Bounds from closed walks for the mass-imbalanced Hubbard model on the body-centred cubic lattice at n = 1

Spin-½ electrons move on an infinite three-dimensional lattice. The bond vectors, in the lattice basis, are (1,0,0), (0,1,0), (0,0,1), (1,1,1). Each site has eight bonds.

  H = Σ_bonds [−t↑ T↑_ij − t↓ T↓_ij] + Σ_sites U d_i,

with T↑_ij = c†_i↑ c_j↑ + h.c., T↓_ij = c†_i↓ c_j↓ + h.c., n_i = n_i↑ + n_i↓ and d_i = n_i↑ n_i↓. Here t↑ = 1, t↓ = 0.2 and U = 5. There is n = 1 electron per site, with any magnetization, and e is the ground-state energy per site. What do closed walks prove about e and ⟨d⟩?

Bounds are rounded outwards (lower ones down, upper ones up). Gaps come from the printed bounds, as does the percentage after “at least”, which is rounded down.

The Langer–Mattis bound. The lattice is bipartite, so averaging over particle–hole conjugation makes every ⟨n_iσ⟩ = ½. Then b_iσ = (2n_i,−σ − 1)c_iσ has {b, b†} = 1 and ⟨{c, b†}⟩ = 0, so c and b obey Pauli's principle as two orbitals would. Since d = (c†b + b†c)/4 + n_σ/2, H is quadratic in them apart from U/4 per site, and a level ε of the spin-up hopping matrix gives the block [[ε, 25/24], [25/24, 0]] for spin up and 0.2 times that for spin down, with U shared in the ratio of the hoppings. Filling the negative levels gives
  e ≥ 1.25 − avg √(0.36ε² + 1.5625),
where avg is the mean over that matrix's spectrum. Freezing the down spins on either sublattice, with equal probability, puts the up spins in a staggered potential ±2.5, so
  e ≤ 1.25 − avg √(0.25ε² + 1.5625).

The band is ε = −2 cos k₁ − 2 cos k₂ − 2 cos k₃ − 2 cos(k₁ + k₂ + k₃). Let w count the walks of j steps to each site. Then Σw², averaged over the start, is M_2j = avg ε^2j.
  From the origin, by j:
    1: 1 on (−1,−1,−1), (−1,0,0), (0,−1,0), (0,0,−1), (0,0,1), (0,1,0), (1,0,0), (1,1,1). Σw² = 8.
    2: 8 on (0,0,0); 4 on 6 sites; 2 on 12 sites; 1 on 8 sites. Σw² = 216.
    3: 27 on 8 sites; 9 on 24 sites; 3 on 24 sites; 1 on 8 sites. Σw² = 8000.
    4: 216 on (0,0,0); 144 on 6 sites; 96 on 12 sites; 64 on 8 sites; 36 on 6 sites; 24 on 24 sites; 16 on 24 sites; 6 on 12 sites; 4 on 24 sites; 1 on 8 sites. Σw² = 343000.
    5: 1000 on 8 sites; 500 on 24 sites; 250 on 24 sites; 125 on 8 sites; 100 on 24 sites; 50 on 48 sites; 25 on 24 sites; 10 on 24 sites; 5 on 24 sites; 1 on 8 sites. Σw² = 16003008.
    6: 8000 on (0,0,0); 6000 on 6 sites; 4500 on 12 sites; 3375 on 8 sites; 2400 on 6 sites; 1800 on 24 sites; 1350 on 24 sites; 720 on 12 sites; 540 on 24 sites; 400 on 6 sites; 300 on 24 sites; 225 on 24 sites; 216 on 8 sites; 120 on 24 sites; 90 on 48 sites; 36 on 24 sites; 20 on 12 sites; 15 on 24 sites; 6 on 24 sites; 1 on 8 sites. Σw² = 788889024.
So M_2 = 8, M_4 = 216, M_6 = 8000, M_8 = 343000, M_10 = 16003008 and M_12 = 788889024.

In x = ε², the square root has negative even derivatives and positive odd ones. So Gauss's quadrature overestimates its mean, and Radau's, with an extra node at x = 0, underestimates it.
  One Gauss node, at M_2: e ≥ 1.25 − √(0.36 × 8 + 1.5625) ≥ −0.8578.
  One Radau node, at M_4/M_2 = 27 with weight M_2²/M_4 = 8/27: 1.25 − (19/27) × 1.25 − (8/27)√(0.25 × 27 + 1.5625) gives e ≤ −0.4838.
More nodes are zeros of the orthogonal polynomials P_(j+1) = εP_j − a_j P_(j−1), with a_j = 8, 19, 271/19, 89161/5149, ≈15.008, ≈16.834. Numbers marked ≈ are rounded from exact fractions, which the later steps use. An equation with ≈ has rounded coefficients, and the nodes solve the exact one. Each sum is of weight × square root, and its bound is certified from unrounded values.
  Gauss, to M_6: 19x² − 784x + 2168 = 0 at 2.98061 and 38.28255; 0.85782 × 1.62343 + 0.14218 × 3.91717 ≈ 1.94955, so e ≥ −0.6996.
  Radau, to M_8: 271x² − 15875x + 157625 = 0 at 12.669121 and 45.910215; 0.565653 × 1.250000 + 0.359223 × 2.174806 + 0.075124 × 3.611101 ≈ 1.759587, so e ≤ −0.5095.
  Gauss, to M_10: x³ − 73.588x² + 1200.9x − 1712.5 ≈ 0 at 1.574685, 21.551970 and 50.460945; 0.744848 × 1.459242 + 0.209212 × 3.053066 + 0.045940 × 4.441671 ≈ 1.929702, so e ≥ −0.6798.
  Radau, to M_12: x³ − 90.422x² + 2187.1x − 11504 ≈ 0 at 7.26891, 29.49501 and 53.65806; 0.48145 × 1.25000 + 0.36027 × 1.83840 + 0.12878 × 2.98936 + 0.02950 × 3.87001 ≈ 1.76327, so e ≤ −0.5132.
Walks of 16 steps give −0.6759 ≤ e ≤ −0.5139, and of 24 steps give −0.6748 ≤ e ≤ −0.5141, and of 32 steps give −0.6747 ≤ e ≤ −0.5141, in 0.2 s. By Radau's rule the lower formula is at most −0.6746.

Anderson's bound instead spreads one cell of H − μN over equivalent terms of an operator h on the sites 000 001 011 101 111 112, numbered from 1, and takes its lowest level over all particle numbers. Sites are named by position, so 100 is the site at (1,0,0). The best weights, at μ = 2.5, round to
  h = −0.8(T↓_12 + T↓_15 + T↓_23 + T↓_24 + T↓_26 + T↓_35 + T↓_45 + T↓_56)/8 − 4(T↑_12 + T↑_15 + T↑_23 + T↑_24 + T↑_26 + T↑_35 + T↑_45 + T↑_56)/8 + 5(d_2 + d_5)/2 − 2.5(n_2 + n_5)/2.
With 0, 1, 2, … electrons the lowest levels are about 0.00, −2.17, −3.42, −3.562, −3.562, −3.562, −3.562, −3.562, −3.562, −3.562, −3.42, −2.17, 0.00. The proved minimum gives e ≥ −3.5622 + 2.5 = −1.0622.
Below, U varies, and the best bounds' gap is relative to |upper bound|. The upper bound is the better of the frozen state and a staggered Fermi sea.
U | Langer–Mattis | cluster | upper bound | gap
1.25 | −1.0237 | −1.4885 | −0.9386 | 9.1%
2.5 | −0.8733 | −1.3201 | −0.7263 | 20%
5 | −0.6747 | −1.0622 | −0.5141 | 31%
10 | −0.4546 | −0.7355 | −0.3330 | 37%
20 | −0.2655 | −0.4267 | −0.1884 | 41%
The cluster is better in no row. At large U the two formulas tend to −5.76/|U| and −4/|U|.

At U = 5, a Hartree–Fock state in a doubled cell (local spins up to 0.44, hardly any net spin, densities that differ by up to 0.18 on equivalent sites) improves the upper bound to −0.5512, so at least 23% of the gap between the two 32-step bounds lies on the upper side. Thus −0.6747 ≤ e ≤ −0.5512. The lower bound comes from walks of 32 steps, by a separate certificate that is not shown. Since e is concave in U with slope ⟨d⟩, the chord to U = 10 gives ⟨d⟩ ≥ (−0.4546 + 0.5512)/5 ≥ 0.019, and that to U = 1.25 gives ⟨d⟩ ≤ (−0.5512 + 1.0237)/3.75 ≤ 0.126. Uncertified, the lower formula's slope is 0.063, and the best trial state has 0.062.